Three lower bounds compared for a linear rotor in an axial field

A linear rotor has H = L² + V with V = −9 cos θ + 9 cos³θ, in units of its rotational constant. E₀ is its lowest energy with L_z = 1. Bound E₀ by a solvable potential, by a factorization and by Temple's inequality.

Bounds are rounded outwards (lower ones down, upper ones up). Gaps, percentages and ratios of misses come from the rounded numbers as printed.

Writing ψ = f(θ) sin θ e^(iϕ) turns H into −∇² + V on f, where ∇²f = f″ + 3f′ cot θ, with weight sin³θ, and V gains the constant 2. With c = cos θ ∈ [−1, 1] and the constant 2 included, V = 9c³ − 9c + 2.

Without V, level n is n(n + 3). Since
  V + 8/5 = 9c³ − 9c + 18/5 = (c − 3/5)²(9c + 99/10) + (9/10)(c − 1/5)² ≥ 0
min–max gives E₀ ≥ −8/5.

For real W(θ), integrating ‖f′ + Wf‖² by parts gives H = A†A + U, with A = d/dθ + W and U = V + div W − W², where div W = W′ + 3W cot θ. As A†A ≥ 0, E₀ ≥ inf U, and a number lies under U if the difference can be written with no negative term. With W = (kc² + bc + a) sin θ, U = k²c⁶ + 2bkc⁵ + (2ak + b² − k²)c⁴ + (2ab − 2bk + 6k + 9)c³ + (a² − 2ak − b² + 5b)c² + (−2ab + 4a − 2k − 9)c − a² − b + 2, and inf U is largest near a = 1.18, b = −0.305 and k = −1.18. For W = (−6c²/5 − 7c/25 + 59/50) sin θ,
  div W = −36c³/5 − 7c²/5 + 178c/25 + 7/25 and W² = −36c⁶/25 − 84c⁵/125 + 2621c⁴/625 + 833c³/625 − 2073c²/500 − 413c/625 + 3481/2500
  U = 36c⁶/25 + 84c⁵/125 − 2621c⁴/625 + 292c³/625 + 1373c²/500 − 762c/625 + 2219/2500
  U − 37/50 = (c − 1/4)²[(c − 11/12)²[(c + 1)(36c/25 + 324/125) + 3/1250] + (10009/120000 − 113c/2500)] + (69c/80000 + 3927/640000) ≥ 0
so E₀ ≥ 37/50 = 0.74.

Let E₁ be the next level in this sector. Without V, level n is n(n + 3). Since
  V + 8/5 = 9c³ − 9c + 18/5 = (c − 3/5)²(9c + 99/10) + (9/10)(c − 1/5)² ≥ 0
min–max gives E₁ ≥ 4 − 8/5 = 12/5. If E₁ ≥ ρ, then (H − E₀)(H − ρ) ≥ 0, so a state of mean energy η < ρ and variance σ² gives Temple's bounds η − σ²/(ρ − η) ≤ E₀ ≤ η.

For f = 1 + c, (H − 1)f = 9c⁴ + 9c³ − 9c² − 4c + 1. Averaging over the normalized measure, ⟨cⁿ⁺²⟩/⟨cⁿ⟩ = (n + 1)/(n + 5) and odd moments vanish, so ⟨c²⟩ = 1/5, ⟨c⁴⟩ = 3/35, ⟨c⁶⟩ = 1/21 and ⟨c⁸⟩ = 1/33. Then
  ‖f‖² = ⟨c² + 2c + 1⟩ = 1/5 + 1 = 6/5
  (f, (H − 1)f) = ⟨9c⁵ + 18c⁴ − 13c² − 3c + 1⟩ = 54/35 − 13/5 + 1 = −2/35
  ‖(H − 1)f‖² = ⟨81c⁸ + 162c⁷ − 81c⁶ − 234c⁵ + 27c⁴ + 90c³ − 2c² − 8c + 1⟩ = 27/11 − 27/7 + 81/35 − 2/5 + 1 = 582/385
so η = 1 + (−2/35)/(6/5) = 20/21 and σ² = (582/385)/(6/5) − (1/21)² = 6100/4851. Thus E₀ ≥ 20/21 − (6100/4851)/(12/5 − 20/21) = 35/418 > 0.083.

So 0.740 ≤ E₀ ≤ 0.953, a gap of 4.9% of the height above the bottom of the well (4.34). Numerically (uncertified) E₀ ≈ 0.8790. On the same scale the lower bounds −1.600, 0.740 and 0.083 miss it by 57%, 3.2% and 18%, and the upper by 1.7%. Here the factorization comes 0.796/0.139 ≈ 5.7 times closer than Temple's inequality.